Density-matrix bounds for the nitrosonium ion (NO⁺) as its bond stretches, (10e, 8o)

The bond length is set to r = 0.9, 1.06, 1.3, 1.5, 1.8, 2.1 and 2.7 Å. At each point H is the Coulomb Hamiltonian of 10 electrons in the 8 natural orbitals of a ¹A₁ CASSCF/STO-3G solution, with 2 inner orbitals (2 a₁) kept full. This finite model is defined by its integrals in double precision, and its lower bounds say nothing about the continuum.

Orbitals at 1.06 Å (C2v labels; main atomic weights):
1 (a₁): mainly s (σ); O 2s 79%, N 2s 16%
2 (a₁): σ; O 2p 62%, N 2s 33%
3 (a₁): σ on N; N 2p 54%, N 2s 34%
4 (b₁), 5 (b₂): π; O 2p 62%, N 2p 38%
6 (b₁), 7 (b₂): π*; N 2p 62%, O 2p 38%
8 (a₁): σ*; N 2p 40%, O 2p 27%, N 2s 17%

E(r) is H's lowest singlet eigenvalue, in millihartree (mEh) from −127.183 hartree. The correlation energy will mean its depth below the restricted Hartree–Fock solution of H that is reached from Φ, the closed-shell determinant of these orbitals with most weight in that state. How do the lower bounds hold up along this path, and do MP2 or coupled cluster fall below them?

Energy bounds are rounded outwards (lower ones down, upper ones up), and MP2, CCSD and CCSD(T) energies towards E. The bounds' gaps, and the percentages that follow, come from the printed numbers.

⟨H⟩ is linear in the one- and two-electron density matrices (the moments), so its minimum under conditions that every state obeys is a lower bound, here certified in interval arithmetic. The minimizing moments are called the optimum. With annihilators a, occupations n = a†a and their total N, ⟨B†B⟩ ≥ 0 for any linear combination B of monomials aa (D), a†a† (Q) or a†a (G). For aaa (T1) or a†aa (T2), the three-electron terms cancel in ⟨B†B + BB†⟩ ≥ 0. The moments are spin-invariant, and obey the sum rules ⟨X(N − 10)⟩ = ⟨XS_z⟩ = 0 for X = 1 or a†a.

Full CI gives the trial state Ψ (¹A₁), which is numerically exact, so the gaps below are the lower bounds' own slack.
r | natural occupations | weight of Φ | correlation energy | E ≤
0.9 Å | 2.00 1.99 1.98 1.96 1.96 0.05 0.05 0.01 | 0.95 | 122 | 157.359
1.06 Å | 2.00 1.98 1.98 1.93 1.93 0.08 0.08 0.02 | 0.91 | 169 | −170.816
1.3 Å | 2.00 1.98 1.95 1.85 1.85 0.16 0.16 0.05 | 0.83 | 261 | −219.71
1.5 Å | 2.00 1.98 1.90 1.73 1.73 0.28 0.28 0.10 | 0.71 | 332 | −161.70
1.8 Å | 2.00 1.99 1.81 1.41 1.41 0.59 0.59 0.20 | 0.42 | 425 | −80.72
2.1 Å | 2.00 1.99 1.69 1.20 1.20 0.81 0.81 0.32 | 0.24 | 348 | −31.6
2.7 Å | 2.00 2.00 1.32 1.04 1.04 0.96 0.96 0.69 | 0.11 | 365 | 12.4

Lower bounds, with each gap as a share of the correlation energy:
r | DQ | DQG | DQG+T1 | DQG+T1+T2
0.9 Å | −336 (404%) | 148.71 (7.1%) | 151.56 (4.8%) | 156.815 (0.45%)
1.06 Å | −974 (475%) | −184.30 (8.0%) | −180.14 (5.5%) | −172.113 (0.77%)
1.3 Å | −1606 (531%) | −242.6 (8.8%) | −237.24 (6.7%) | −223.24 (1.4%)
1.5 Å | −1991 (551%) | −191.0 (8.8%) | −186.3 (7.4%) | −168.51 (2.1%)
1.8 Å | −2380 (541%) | −122.1 (9.7%) | −116.4 (8.4%) | −98.30 (4.1%)
2.1 Å | −2634 (748%) | −85.8 (16%) | −82.5 (15%) | −69.4 (11%)
2.7 Å | −2954 (813%) | −66.0 (21%) | −65.5 (21%) | −61.8 (20%)
mean seconds | 0.2 | 0.3 | 0.6 | 3.3

Next is the DQG optimum, uncertified. An eigenvalue is the least value of a condition's mean square over B with coefficients of norm 1 (– if above −10⁻⁵). At 2.7 Å another singlet is so close that the optimum may resemble a mixture of states.
r | DQG gap | largest difference from Ψ's occupations | T1 eigenvalue | T2 eigenvalue | gap closed by T1
0.9 Å | 8.649 | 0.0075 | −0.0039 | −0.0066 | 33%
1.06 Å | 13.484 | 0.016 | −0.0073 | −0.012 | 31%
1.3 Å | 22.89 | 0.030 | −0.010 | −0.017 | 23%
1.5 Å | 29.3 | 0.022 | −0.021 | −0.033 | 16%
1.8 Å | 41.38 | 0.060 | −0.030 | −0.062 | 14%
2.1 Å | 54.2 | 0.11 | −0.047 | −0.083 | 6.1%
2.7 Å | 78.4 | 0.17 | −0.052 | −0.15 | 0.6%

At 1.06 Å, Ψ has the leading weights |22222000⟩ 0.915, |22211110⟩ 0.021, |22202200⟩ 0.016 (digits are occupations of that point's natural orbitals, in order). The DQG optimum violates T2, for example on orbitals 4, 5 [π] and 7 [π*]. Take B₁ = a†₄↑a₇↑a₅↑ and B₂ = a†₄↓a₇↓a₅↑ (braces are anticommutators).
rounded mean of | Ψ | DQG
{B₁†, B₁} = (1−n₄↑)n₅↑n₇↑ + n₄↑(1−n₅↑)(1−n₇↑) = n₄↑ − n₄↑n₅↑ − n₄↑n₇↑ + n₅↑n₇↑ | 0.0031 | 0.0043
{B₂†, B₂} = (1−n₄↓)n₅↑n₇↓ + n₄↓(1−n₅↑)(1−n₇↓) | 0.0099 | 0.0041
{B₁†, B₂} = −[n₅↑ + (1−n₅↑)]a†₄↓a†₇↑a₇↓a₄↑ = −a†₄↓a†₇↑a₇↓a₄↑ | −0.0033 | −0.0064
In the last column the cross term's size exceeds the Cauchy–Schwarz limit √(0.0043×0.0041) = 0.0042. For B = B₁ + B₂, ⟨B†B + BB†⟩ = 0.0043 + 0.0041 − 2×0.0064 = −0.0044, against 0.0064 in Ψ. Alone, this 2×2 block gives E ≥ −184.22, closing 0.6% of the gap.

That optimum also violates T1, for example on orbitals 2 [σ], 3 [σ on N], 4 [π] and 8 [σ*]. Take B₁ = a₈↑a₄↑a₂↑ and B₂ = a₈↑a₄↑a₃↑.
rounded mean of | Ψ | DQG
{B₁†, B₁} = n₂↑n₄↑n₈↑ + (1−n₂↑)(1−n₄↑)(1−n₈↑) = 1 − n₂↑ − n₄↑ − n₈↑ + n₂↑n₄↑ + n₂↑n₈↑ + n₄↑n₈↑ | 0.0051 | 0.0058
{B₂†, B₂} = n₃↑n₄↑n₈↑ + (1−n₃↑)(1−n₄↑)(1−n₈↑) | 0.0040 | 0.0051
{B₁†, B₂} = [n₄↑n₈↑ − (1−n₄↑)(1−n₈↑)]a†₂↑a₃↑ = −(1 − n₄↑ − n₈↑)a†₂↑a₃↑ | 0.0034 | 0.0058
In the last column the cross term's size exceeds the Cauchy–Schwarz limit √(0.0058×0.0051) = 0.0054. For B = B₁ − B₂, ⟨B†B + BB†⟩ = 0.0058 + 0.0051 − 2×0.0058 = −0.0007, against 0.0023 in Ψ. Alone, this 2×2 block gains next to nothing.

At 2.7 Å, where the DQG gap is largest in mEh, Ψ has the leading weights |22211110⟩ 0.127, |22222000⟩ 0.108, |22220020⟩ 0.095. The DQG optimum violates T1, for example on orbitals 3 [σ], 4 [π], 6 [π*] and 8 [σ*]. Take B₁ = a₆↑a₃↓a₃↑ and B₂ = a₈↑a₄↓a₃↑.
rounded mean of | Ψ | DQG
{B₁†, B₁} = n₃↑n₃↓n₆↑ + (1−n₃↑)(1−n₃↓)(1−n₆↑) = 1 − n₃↑ − n₃↓ − n₆↑ + n₃↑n₃↓ + n₃↑n₆↑ + n₃↓n₆↑ | 0.346 | 0.435
{B₂†, B₂} = n₃↑n₄↓n₈↑ + (1−n₃↑)(1−n₄↓)(1−n₈↑) | 0.148 | 0.040
{B₁†, B₂} = [n₃↑ + (1−n₃↑)]a†₃↓a†₆↑a₈↑a₄↓ = a†₃↓a†₆↑a₈↑a₄↓ | 0.208 | 0.152
In the last column the cross term's size exceeds the Cauchy–Schwarz limit √(0.435×0.040) = 0.132. For B = B₁ − 3B₂, ⟨B†B + BB†⟩ = 0.435 + 9×0.040 − 6×0.152 = −0.117, against 0.430 in Ψ. Alone, this 2×2 block gains next to nothing.

That optimum also violates T2, for example on orbitals 3 [σ], 4, 5 [π], 6, 7 [π*] and 8 [σ*]. Take B₁ = a†₄↓a₈↑a₅↑, B₂ = a†₆↓a₈↑a₇↑ and B₃ = a†₆↓a₅↑a₃↑.
rounded mean of | Ψ | DQG
{B₁†, B₁} = (1−n₄↓)n₅↑n₈↑ + n₄↓(1−n₅↑)(1−n₈↑) = n₄↓ − n₄↓n₅↑ − n₄↓n₈↑ + n₅↑n₈↑ | 0.173 | 0.277
{B₂†, B₂} = (1−n₆↓)n₇↑n₈↑ + n₆↓(1−n₇↑)(1−n₈↑) | 0.170 | 0.207
{B₃†, B₃} = n₃↑n₅↑(1−n₆↓) + (1−n₃↑)(1−n₅↑)n₆↓ | 0.179 | 0.122
{B₁†, B₂} = [n₈↑ + (1−n₈↑)]a†₅↑a†₆↓a₇↑a₄↓ = a†₅↑a†₆↓a₇↑a₄↓ | −0.112 | −0.173
{B₁†, B₃} = −[n₅↑ + (1−n₅↑)]a†₆↓a†₈↑a₄↓a₃↑ = −a†₆↓a†₈↑a₄↓a₃↑ | 0.107 | 0.153
{B₂†, B₃} = [(1−n₆↓) + n₆↓]a†₇↑a†₈↑a₅↑a₃↑ = a†₇↑a†₈↑a₅↑a₃↑ | −0.102 | 0.037
For B = B₁ + B₂ − B₃, the last column gives ⟨B†B + BB†⟩ = 0.277 + 0.207 + 0.122 − 2×0.173 − 2×0.153 − 2×0.037 = −0.120, against 0.288 in Ψ. Alone, this 3×3 block gains next to nothing.

MP2, CCSD (iterated from the CISD amplitudes) and CCSD(T) are floating-point values for the same H, on the restricted Hartree–Fock solution that Φ relaxes to. A value below a lower bound is marked with the first rung that shows it. A – means that the method was not run, the reference being too poor, or did not converge. Unmarked values lie above E.
r | HOMO–LUMO gap (hartree) | MP2 | CCSD | CCSD(T)
0.9 Å | 0.96 | 166.7 | 160.2 | 158.16
1.06 Å | 0.84 | −167.9 | −164.5 | −168.84
1.3 Å | 0.64 | −247.3 < DQG | −201.6 | −213.7
1.5 Å | 0.51 | −35.4 | −140.9 | −198.1 < DQG
1.8 Å | 0.38 | 192.1 | −8.1 | −213.2 < DQG
2.1 Å | 0.49 | 258.0 | – | –
2.7 Å | 0.29 | 326.7 | – | –
MP2 is below this H's exact energy at 1.3 Å, by at least −223.24 − (−247.3) = 24.06 mEh (9.2% of the correlation energy). CCSD(T) is below this H's exact energy at 1.5 Å and 1.8 Å, at 1.8 Å by at least −98.30 − (−213.2) = 114.9 mEh (27% of the correlation energy).

One point's lower bound and another's upper bound enclose E(2.7 Å) − E(1.3 Å), which the trial energies put at 232.11.
conditions | at least | at most | width over that
DQG | −66.0 − (−219.71) = 153.71 | 12.4 − (−242.6) = 255 | 44%
DQG+T1 | −65.5 − (−219.71) = 154.21 | 12.4 − (−237.24) = 249.64 | 41%
DQG+T1+T2 | −61.8 − (−219.71) = 157.91 | 12.4 − (−223.24) = 235.64 | 33%
DQG proves that 1.3 Å is the lowest of these points in this orbital space, whereas DQ cannot rule out 0.9 Å, 1.06 Å, 1.5 Å, 1.8 Å, 2.1 Å or 2.7 Å. That order need not hold for the real molecule.